Density-matrix conditions for a C₁₂H₁₂ non-Kekulé diradical with one hexagon in the Pariser–Parr–Pople model

The molecule is C₁₂H₁₂, with the SMILES [CH2]C(=C)c1ccc(C([CH2])=C)cc1. Its 12 carbons, numbered in that order, have one π orbital each, and the 12 bonds are 1–2–3, 4–5–6–7–8–9, 11–12, 2–4, 4–12, 7–11 and 8–10. The Hamiltonian is H = −t Σ hᵢⱼ + U Σ nᵢ↑nᵢ↓ + Σ Vᵢⱼ(nᵢ − 1)(nⱼ − 1), where hᵢⱼ = Σσ (c†ᵢσ cⱼσ + h.c.) hops along a bond. Here t = 2.4 eV and U = 11.26 eV. The geometry is idealized as flat, with bonds of 1.4 Å, regular rings, radial bonds from the rings and 120° angles in the chains; 1–2–4–5 and 6–7–8–10 are trans. The last sum has each pair of atoms once. At r Å apart, Vᵢⱼ is Ohno's form U/√(1 + (Ur/14.4)²) rounded to 0.01 eV, which at the shortest distances gives 7.59 eV at 1.40 Å, 5.25 eV at 2.425 Å and 4.68 eV at 2.80 Å.

We bound E₀, the lowest energy of this finite lattice model with 12 π electrons and any spin, by minimizing ⟨H⟩ under conditions that every two-electron density matrix obeys. The dual solutions are verified in interval arithmetic.

Bounds are rounded outwards (lower ones down, upper ones up). Gaps, gains and their percentages come from the printed numbers.

The Hückel levels are ±5.468, ±4.539, ±3.162, ±2.400, ±1.691 and 0 (twice) eV, so 12 free electrons leave an open shell, with two in the two orbitals at 0 eV. The best determinant found, which breaks spin symmetry with |n↑ − n↓| up to 0.67, gives E₀ ≤ −23.568 eV and a Lanczos vector of spin 0 over 853,776 determinants gives E₀ ≤ −24.937 eV, a correlation energy of 1.369 eV.

Averaged over spin rotations and the four permutations of the atoms that preserve H, the one- and two-electron density matrices have 1446 distinct entries, which fix ⟨H⟩ and are tied by ⟨Σnᵢ⟩ = 12 and ⟨c†c(Σnᵢ − 12)⟩ = 0. Condition D asks for ⟨A†A⟩ ≥ 0 for every combination A of products cc, which gives blocks of 78 singlet and 66 triplet pairs. Alone, it lets all 66 electron pairs take the ground state of two electrons with the one-body terms divided by 11, after the products of charges are expanded. That energy is at least −7.2277 eV for a singlet and −7.2277 eV for a triplet, so E₀ ≥ 298.63 + 66×(−7.2277) = −178.3982 eV. This puts 5.96 electrons in one orbital.

Q does the same for c†c†, and G for c†c less a constant, with 144 charge and 144 spin operators. T1 and T2 ask for ⟨A†A + AA†⟩ ≥ 0 with A made of ccc or of c†cc, in which three-electron terms cancel. Here their terms lie on at most two atoms or on one of the 16 connected triples. Symmetry splits the blocks further.

conditions | largest block | seconds | E₀ ≥ | gap/correlation energy
DQ | 26 | 3.0 | −100.191 | 5497%
DG | 40 | 14 | −25.466 | 39%
DQG | 40 | 17 | −25.386 | 33%
DQG + T1 | 44 | 19 | −25.249 | 23%
DQG + T2 terms within a bond | 40 | 15 | −25.386 | 33%
DQG + T2 terms on any two atoms | 112 | 22 | −25.254 | 23%
DQG + T1 + T2 | 136 | 33 | −25.176 | 17%

The optima found violate the missing conditions by these lowest eigenvalues, for A with a unit vector of coefficients over distinct products of spin orbitals.

optimum | Q (singlet, triplet) | G (charge, spin) | T1 (spin ½, 3/2) | T2 (spin ½, 3/2)
D | −4.9, −4.7 | −30, −29 | −4.9, −2.0 | −21, −20
DQ | imposed | −5.0, −3.2 | −0.50, −0.50 | −5.0, −1.4
DG | −0.034, −0.010 | imposed | −0.027, −0.020 | −0.039, −0.020
DQG | imposed | imposed | −0.0085, −0.016 | −0.015, −0.017
DQG + T1 | imposed | imposed | imposed | −0.0083, −0.0048

A most violated T2 operator at the DQG optimum has 0%, 2% and 98% of its weight on one, two and three atoms. Of the 0.210 eV that T1 and T2 gain together, T1 alone brings 65% and T2 within bonds 0%. Taking one block out of DQG lowers its unrounded bound (in eV) by 57.497 for G's charge block, 0.488 for G's spin block, 0.052 for D's singlets, 0.052 for Q's singlets, 0.018 for D's triplets and 0.018 for Q's triplets. Some of the uncertified optimal moments compare with the symmetry-averaged trial state's as follows.

moment | DQ | DQG | all five | trial state
⟨n₁↑n₁↓⟩ | 0.000 | 0.105 | 0.108 | 0.111
⟨n₂↑n₂↓⟩ | 0.000 | 0.189 | 0.198 | 0.200
⟨n₄↑n₄↓⟩ | 0.000 | 0.196 | 0.204 | 0.209
⟨n₅↑n₅↓⟩ | 0.000 | 0.187 | 0.194 | 0.201
⟨h₁₂⟩ | 0.000 | 1.243 | 1.235 | 1.252
⟨h₂₄⟩ | 0.000 | 0.642 | 0.663 | 0.610
⟨h₄₅⟩ | 0.000 | 1.186 | 1.189 | 1.210
⟨h₅₆⟩ | 0.000 | 1.302 | 1.310 | 1.311
⟨S₁·S₂⟩ | 0.000 | −0.287 | −0.264 | −0.263
⟨S₂·S₄⟩ | 0.000 | −0.085 | −0.081 | −0.054
⟨S₄·S₅⟩ | 0.000 | −0.209 | −0.201 | −0.199
⟨S₅·S₆⟩ | 0.000 | −0.254 | −0.246 | −0.235
natural occupation 5 | 1.000 | 1.879 | 1.861 | 1.891
natural occupation 6 | 1.000 | 1.001 | 1.001 | 1.000
natural occupation 7 | 1.000 | 0.999 | 0.998 | 1.000
natural occupation 8 | 1.000 | 0.121 | 0.140 | 0.109

As the electron number N varies, the first three rungs give these lower bounds.

N | best determinant | trial spin | E₀ ≤ | DQ | DG | DQG | last gap/correlation energy
10 | −24.243 | 0 | −25.690 | −71.492 | −26.083 | −26.029 | 23%
11 | −25.163 | 1/2 | −26.601 | −88.179 | −27.975 | −27.775 | 82%
12 | −23.568 | 0 | −24.937 | −100.191 | −25.466 | −25.386 | 33%
13 | −13.903 | 1/2 | −15.341 | −76.919 | −17.365 | −16.515 | 82%
14 | −1.723 | 0 | −3.170 | −48.972 | −4.143 | −3.509 | 23%